The ground-state spin of spins 1/2 and 1 on a 13-site fragment of the kagome lattice

Sites 1, 2, 7, 8, 10, 11, 12, 13 have spin s = 1/2; sites 3, 4, 5, 6, 9 have spin s = 1. H = Σ J Sᵢ·Sⱼ over 17 bonds:
J = 2 on 1–2, 7–8, 7–10, 8–11, 10–12, 11–13, 12–13
J = 1 on 1–4, 2–4, 3–6, 4–7, 4–8, 5–9, 6–7, 6–10, 8–9, 9–11
Without diagonalizing, which total spin from 0 to 9 has the least energy E(S)? M is the total Sᶻ.

Bounds are rounded outwards (lower ones down, upper ones up). Differences and the percentage come from the printed bounds.

Lieb–Mattis fails on the loop 1–2–4–1, with its 3 antiferromagnetic bonds. A best collinear state turns 4, 5, 6, 11, 12 down and frustrates 1–2, 7–8, 7–10, 8–9, for an energy −9.5 + 2×2 = −5.5 and |M| = 1. Others tie with it at |M| = 0.

S(A) sums the spins on the sites A, and a ⊗ b → c gives the sizes of two spins and of their sum. In a coupled state Sᵢ acts as gᵢS(A) (projection theorem), with g = 1 at first. Joining A to B adds the energy K times the product S(A)·S(B), where K = Σ J gᵢgⱼ over the bonds between them:
  Align S(1,2) to 1: g = 1/2, inner bonds 2×0.25 = 0.5.
  Align S(8,10) to 1: g = 1/2.
  Align S(11,12) to 1: g = 1/2.
  S(11,12) with S₁₃, 1 ⊗ 1/2 → 1/2: product (0.75 − 2 − 0.75)/2 = −1, K = 2×2×(1/2) = 2, energy −2; g scales by (2 − 1)/0.75 = 4/3 and −1/3.
  S(8,10) with S(11,12,13), 1 ⊗ 1/2 → 1/2: product (0.75 − 2 − 0.75)/2 = −1, K = 2×2×(1/2)×(2/3) = 4/3, energy −4/3; g scales by (2 − 1)/0.75 = 4/3 and −1/3.
  S(1,2) with S₄, 1 ⊗ 1 → 0: product (0 − 2 − 2)/2 = −2, K = 2×1×(1/2) = 1, energy −2.
  S₇ with S(8,10,11,12,13), 1/2 ⊗ 1/2 → 0: product (0 − 0.75 − 0.75)/2 = −0.75, K = 2×2×(2/3) = 8/3, energy −2.
  S₃ with S₆, 1 ⊗ 1 → 0: product (0 − 2 − 2)/2 = −2, K = 1, energy −2.
  S₅ with S₉, 1 ⊗ 1 → 0: product (0 − 2 − 2)/2 = −2, K = 1, energy −2.
So min E ≤ 0.5 − 5×2 − 4/3 = −65/6, with S = 0. A matrix-product state certifies E(1) ≤ −11.455. Any sector with a lower bound above that is out.

Split H − 3M into solvable pieces, whose minima add up to a lower bound. M′ is a piece's own M:
  S₁·S₂ − M′ is least at 1/2 ⊗ 1/2 → 0: −0.75 − 1×0 = −0.75
  S₃·S₆ − 2M′ is least at 1 ⊗ 1 → 1: −1 − 2×1 = −3; likewise S₅·S₉
  0.5 S₇·S₈ − 0.5M′ is least at 1/2 ⊗ 1/2 → 0: 0.5×(−0.75) − 0.5×0 = −0.375
  0.5 S₇·S₁₀ − 0.5M′ is least at 1/2 ⊗ 1/2 → 0: 0.5×(−0.75) − 0.5×0 = −0.375; likewise S₈·S₁₁
  1.5 S₁₀·S₁₂ − 1.5M′ is least at 1/2 ⊗ 1/2 → 0: 1.5×(−0.75) − 1.5×0 = −1.125; likewise S₁₁·S₁₃
  1.5 S₁₂·S₁₃ − 1.5M′ is least at 1/2 ⊗ 1/2 → 0: 1.5×(−0.75) − 1.5×0 = −1.125
  0.25 S₇·S(8,10) is least at 1/2 ⊗ 1 → 1/2: 0.25×(−1) = −0.25; likewise S₈·S(7,11)
  0.25 S₁₀·S(7,12) is least at 1/2 ⊗ 1 → 1/2: 0.25×(−1) = −0.25; likewise S₁₁·S(8,13)
  0.25 S₁₂·S(10,13) is least at 1/2 ⊗ 1 → 1/2: 0.25×(−1) = −0.25; likewise S₁₃·S(11,12)
  0.5 S(1,2,4)² − 2M′ is least at spin 1: 0.5×2 − 2×1 = −1
  0.5 S(4,7,8)² − M′ is least at spin 0: 0.5×0 − 1×0 = 0
  0.5 S(6,7,10)² − M′ is least at spin 0: 0.5×0 − 1×0 = 0; likewise S(8,9,11)²
Bonds in several pieces get their full J: 2×1 = 2 on 1–2; 1 + 0.5 + 2×0.25 = 2 on 7–8, 7–10; 1.5 + 2×0.25 = 2 on 10–12, 12–13 (and bonds equivalent by symmetry). The pieces' fields total 2 + 1 = 3 on 1, 2, 4, 6, 9; 2 on 3, 5; 2×1 + 2×0.5 = 3 on 7, 8; 1.5 + 1 + 0.5 = 3 on 10, 11; 2×1.5 = 3 on 12, 13. The field missing on single spins costs at most 2×1×1 = 2. Subtract the squares' s(s+1) terms, 7. The sum is −0.75 − 2×3 − 0.375 − 2×0.375 − 2×1.125 − 1.125 − 2×0.25 − 2×0.25 − 2×0.25 − 1 − 2 − 7 = −22.75, so at M = S, E(S) ≥ −22.75 + 3S. That reaches −11.455 at S ≈ 3.77, and excludes S ≥ 4.

A moment bound minimizes ⟨H⟩ requiring only ⟨O†O⟩ ≥ 0 for spin polynomials O of a given degree (at degree 3, scalars and vectors on connected sites), and that S² acts as S(S+1) in the moments used. Optimality adds two facts about a sector's lowest state: ⟨[H, Sᵢ·Sⱼ×Sₖ]⟩ = 0, and ⟨[O, [H, O]]⟩ ≥ 0 for O = Σ c Sᵢ·Sⱼ. Certified bounds on E(S) (costs are for S = 1), with a dash where one wasn't run:
S | multiplets | degree 1 (37 moments, <0.1 s) ≥ | degree 2 (1006, 2 s) ≥ | + optimality (1006, 3 s) ≥ | + degree 3 (2099, 10 s) ≥ | trial ≤
0 | 878 | −16.501 | −11.642 | −11.565 | −11.441 | −11.422
1 | 2236 | −16.250 | −11.653 | −11.584 | −11.475 | −11.455
2 | 2675 | −15.717 | −11.061 | −10.974 | −10.707 | −10.549
3 | 2254 | −14.827 | −9.916 | – | – | –
The spins not listed are already excluded.

Degree 1 removes none; degree 2 removes S = 2 and 3; optimality removes none; degree 3 removes S = 0. E(1) is enclosed to 0.02 (0.17% of 11.455). So the ground state has S = 1. The lowest level of another spin lies between −11.441 + 11.455 = 0.014 and −11.422 + 11.475 = 0.053 higher.

Uncertified mean ⟨Sᶻᵢ⟩ at M = S = 1 in the last relaxation (trial state in brackets): 0.00 (0.00) on {1,2}, 0.01 (0.01) on {3,5}, 0.96 (0.97) on {4}, 0.004 (−0.003) on {6,9}, −0.06 (−0.06) on {7,8}, 0.05 (0.05) on {10,11}, 0.01 (0.01) on {12,13}. Over all sites they add up to M, apart from rounding.